The anatomy of a DQG certificate for dimethyl peroxide (CH₃OOCH₃), (10e, 10o)

The model geometry is C2, with these bond lengths in Å: C1–O1, C2–O2 1.40; O1–O2 1.42; C1–H1, C2–H6 1.10; C1–H2, C2–H5 1.09; C1–H3, C2–H4 1.09. Angles: O2–O1–C1 110°, H1–C1–O1 112°, H2–C1–O1 111°, H3–C1–O1 104°. Dihedrals: C2–O2–O1–C1 113°, O2–O1–C1–H1 −63°, H2–C1–O1–O2 60°, H3–C1–O1–O2 179°. H is the Coulomb Hamiltonian of 10 electrons in the 10 natural orbitals of a ¹A CASSCF/def2-SVP solution, with 12 inner orbitals (6 a, 6 b) kept full. This finite model is defined by its integrals in double precision, and its lower bounds say nothing about the continuum.

Orbitals (C2 labels; main atomic weights):
1 (a): σ(C1–H2, C2–H5); C 2p 40%, H2/H5 1s 40%
2 (b): σ(C1–H2, C2–H5); H2/H5 1s 39%, C 2p 37%
3 (b): σ(C–O); O 2p 53%, C 2p 34%
4 (a): σ(C–O); O 2p 58%, C 2p 31%
5 (a): σ(O1–O2); O 2p 96%
6 (b): σ*(O1–O2); O 2p 82%, O 2s 13%
7 (a): σ*(C–O); C 2p 34%, O 2p 23%, C 2s 20%
8 (b): σ*(C–O); C 2p 38%, O 2p 25%, C 2s 21%
9 (b): σ*(C1–H2, C2–H5); H2/H5 1s 49%, C 2p 36%
10 (a): σ*(C1–H2, C2–H5); H2/H5 1s 47%, C 2p 37%

The determinant Φ with occupations |2222200000⟩ lies at −228.6493 hartree. E is H's lowest singlet eigenvalue, in millihartree (mEh) from there, and −E will be called the correlation energy. Which spin and symmetry blocks of the D, Q and G conditions carry the lower bound, and which squares hold its slack?

Energy bounds are rounded outwards (lower ones down, upper ones up). The gaps and percentages that follow come from the printed numbers, except the channels' shares in Φ and Ψ, which are rounded to add up to 100%.

⟨H⟩ is linear in the one- and two-electron density matrices (the moments), so its minimum under conditions that every state obeys is a lower bound, here certified in interval arithmetic. The minimizing moments are called the optimum. With annihilators a, occupations n = a†a and their total N, ⟨B†B⟩ ≥ 0 for any linear combination B of monomials aa (D), a†a† (Q) or a†a (G). The moments are spin-invariant, and obey the sum rules ⟨X(N − 10)⟩ = ⟨XS_z⟩ = 0 for X = 1 or a†a. So the 10 electrons form 15 singlet and 30 triplet pairs, as do the 10 holes. The singlet operators are P(p,q) = (a_p↑a_q↓ + a_q↑a_p↓)/√2, P(p,p) = a_p↑a_p↓ and C(p,q) = (a†_p↑a_q↑ + a†_p↓a_q↓)/√2, and the triplets are represented by R(p,q) = a_p↑a_q↑ and M(p,q) = a†_p↑a_q↓. Each condition thus splits into a singlet and a triplet channel, which are matrices with a row for each operator.

Full CI (9,752 ¹A functions) gives a state Ψ with the leading weights |2222200000⟩ 0.931, |2222020000⟩ 0.023, |2211201100⟩ 0.0062, |1122200011⟩ 0.0046, |2212111000⟩ 0.0034, |2221110100⟩ 0.0032 and occupations 1.982, 1.982, 1.976, 1.975, 1.943, 0.058, 0.024, 0.024, 0.018, 0.018. Ψ proves E ≤ −136.25 and is numerically exact, so a lower bound's gap to that is its own slack. DQG gives E ≥ −144.77 in 2.1 s, a gap of 8.52 mEh, or 6.3% of the correlation energy.

The multipliers found write H − L = Σ w B†B, with L the bound and w ≥ 0 in mEh, up to the sum rules and the spin average. So in Φ the squares add up to −L = 144.77 mEh. These are the largest, with the leading terms of each normalized B (all such details are uncertified).
block | terms of B that annihilate Φ | its other terms | w | ⟨B†B⟩ in Φ | product
G singlet B | 0.43 C(4,8) + 0.42 C(3,7) + 0.30 C(5,6) + … | 0.10 C(6,5) + 0.06 C(8,4) + 0.05 C(7,3) + 0.02 C(7,2) + 0.02 C(10,3) + … | 1611 | 0.019 | 30.6
G singlet B | 0.37 C(7,8) + 0.35 C(8,7) − 0.35 C(5,6) + … | −0.07 C(6,5) − 0.03 C(7,3) − 0.02 C(8,4) − 0.02 C(9,1) − 0.02 C(10,2) | 2222 | 0.0068 | 15.1
G singlet A | 0.44 C(4,7) + 0.42 C(3,8) − 0.27 C(6,6) + … | 0.25 C(1,1) + 0.23 C(2,2) − 0.22 C(5,5) − 0.14 C(4,4) − 0.12 C(3,3) + … | 1789 | 0.0068 | 12.2
G singlet A | 0.60 C(1,10) + 0.58 C(2,9) − 0.26 C(3,9) + … | 0.07 C(4,4) − 0.07 C(1,1) + 0.06 C(3,3) − 0.06 C(2,2) + 0.06 C(10,1) + … | 999 | 0.011 | 11.0
That is 48% of the sum.

In Ψ they add up to the gap, and the bound would be exact if every B annihilated Ψ. These are the largest there.
block | terms of B that annihilate Φ | its other terms | w | ⟨B†B⟩ in Ψ | product
G singlet B | 0.37 C(7,8) + 0.35 C(8,7) − 0.35 C(5,6) + … | −0.07 C(6,5) − 0.03 C(7,3) − 0.02 C(8,4) − 0.02 C(9,1) − 0.02 C(10,2) | 2222 | 0.00026 | 0.578
G singlet B | 0.83 C(5,6) + 0.19 C(3,5) − 0.19 C(6,7) + … | 0.11 C(6,5) + 0.04 C(7,3) + 0.03 C(8,4) + 0.02 C(9,1) + 0.02 C(10,2) + … | 563 | 0.00098 | 0.552
G singlet A | 0.44 C(4,7) + 0.42 C(3,8) − 0.27 C(6,6) + … | 0.25 C(1,1) + 0.23 C(2,2) − 0.22 C(5,5) − 0.14 C(4,4) − 0.12 C(3,3) + … | 1789 | 0.00029 | 0.519
G singlet A | 0.51 C(6,8) + 0.38 C(5,4) − 0.34 C(4,5) + … | −0.24 C(5,5) + 0.16 C(4,4) + … | 86.6 | 0.0056 | 0.485
That is 25% of the sum.

Each channel's share of those two sums, over all its squares before rounding, and the bound without it:
channel | rows | in Φ | in Ψ | E ≥ without it | factor on the gap
D singlet | 55 | 6% | 5% | −148.06 | ×1.39
D triplet | 45 | < 1% | 2% | −144.82 | ×1.01
Q singlet | 55 | 7% | 7% | −147.64 | ×1.34
Q triplet | 45 | < 1% | 6% | −144.98 | ×1.02
G singlet | 100 | 65% | 61% | −1505 | ×161
G triplet | 100 | 22% | 19% | −164.5 | ×3.32

Without the G singlet, the optimum violates G, for example on orbitals 3, 4 [σ(C–O)] and 7, 8 [σ*(C–O)]. Take B₁ = a†₃↑a₄↑ and B₂ = a†₇↓a₈↓.
rounded mean of | Ψ | optimum
B₁†B₁ = (1−n₃↑)n₄↑ = n₄↑ − n₃↑n₄↑ | 0.012 | 0.085
B₂†B₂ = (1−n₇↓)n₈↓ = n₈↓ − n₇↓n₈↓ | 0.012 | 0.052
B₁†B₂ = a†₄↑a₃↑a†₇↓a₈↓ = a†₄↑a†₇↓a₈↓a₃↑ | −0.004 | −0.314
In the last column the cross term's size exceeds the Cauchy–Schwarz limit √(0.085×0.052) = 0.066. For B = B₁ + B₂, ⟨B†B⟩ = 0.085 + 0.052 − 2×0.314 = −0.491, against 0.016 in Ψ.

Without the G triplet, the optimum violates G, for example on orbitals 5 [σ(O1–O2)] and 6 [σ*(O1–O2)]. Take B₁ = a†₅↑a₅↓ and B₂ = a†₆↑a₆↓.
rounded mean of | Ψ | optimum
B₁†B₁ = (1−n₅↑)n₅↓ = n₅↓ − n₅↑n₅↓ | 0.004 | −0.002
B₂†B₂ = (1−n₆↑)n₆↓ = n₆↓ − n₆↑n₆↓ | 0.004 | −0.003
B₁†B₂ = a†₅↓a₅↑a†₆↑a₆↓ = a†₅↓a†₆↑a₆↓a₅↑ | −0.003 | −0.009
The last column's −0.003 for B₂ is already impossible, and the cross term makes it worse. For B = B₁ + B₂, ⟨B†B⟩ = −0.002 − 0.003 − 2×0.009 = −0.023, against 0.002 in Ψ.

Without the D singlet, the optimum violates D, for example on orbitals 5 [σ(O1–O2)], 6 [σ*(O1–O2)] and 8 [σ*(C–O)]. Take B₁ = a₅↓a₅↑, B₂ = a₆↓a₆↑ and B₃ = a₈↓a₈↑.
rounded mean of | Ψ | optimum
B₁†B₁ = n₅↑n₅↓ | 0.967 | 0.967
B₂†B₂ = n₆↑n₆↓ | 0.025 | 0.026
B₃†B₃ = n₈↑n₈↓ | 0.004 | 0.008
B₁†B₂ = a†₅↑a†₅↓a₆↓a₆↑ | −0.153 | −0.159
B₁†B₃ = a†₅↑a†₅↓a₈↓a₈↑ | −0.005 | −0.029
B₂†B₃ = a†₆↑a†₆↓a₈↓a₈↑ | 0.002 | −0.008
For B = B₁ + 4B₂ + 3B₃, the last column gives ⟨B†B⟩ = 0.967 + 16×0.026 + 9×0.008 − 8×0.159 − 6×0.029 − 24×0.008 = −0.183, against 0.197 in Ψ.

Without the Q singlet, the optimum violates Q, for example on orbitals 4 [σ(C–O)], 5 [σ(O1–O2)] and 6 [σ*(O1–O2)]. Take B₁ = a†₆↑a†₆↓, B₂ = a†₅↑a†₅↓ and B₃ = a†₄↑a†₄↓.
rounded mean of | Ψ | optimum
B₁†B₁ = (1−n₆↑)(1−n₆↓) = 1 − n₆↑ − n₆↓ + n₆↑n₆↓ | 0.967 | 0.966
B₂†B₂ = (1−n₅↑)(1−n₅↓) = 1 − n₅↑ − n₅↓ + n₅↑n₅↓ | 0.025 | 0.025
B₃†B₃ = (1−n₄↑)(1−n₄↓) = 1 − n₄↑ − n₄↓ + n₄↑n₄↓ | 0.005 | 0.006
B₁†B₂ = a₆↓a₆↑a†₅↑a†₅↓ = a†₅↑a†₅↓a₆↓a₆↑ | −0.153 | −0.159
B₁†B₃ = a₆↓a₆↑a†₄↑a†₄↓ = a†₄↑a†₄↓a₆↓a₆↑ | −0.011 | −0.038
B₂†B₃ = a₅↓a₅↑a†₄↑a†₄↓ = a†₄↑a†₄↓a₅↓a₅↑ | 0.002 | −0.006
For B = B₁ + 4B₂ + 3B₃, the last column gives ⟨B†B⟩ = 0.966 + 16×0.025 + 9×0.006 − 8×0.159 − 6×0.038 − 24×0.006 = −0.224, against 0.170 in Ψ.

Dropping a single symmetry block of G gives these lower bounds, and factors on the gap.
symmetry | rows | singlet | triplet
A | 50 | −406 (×31.7) | −153.05 (×1.97)
B | 50 | −1344 (×142) | −158.7 (×2.63)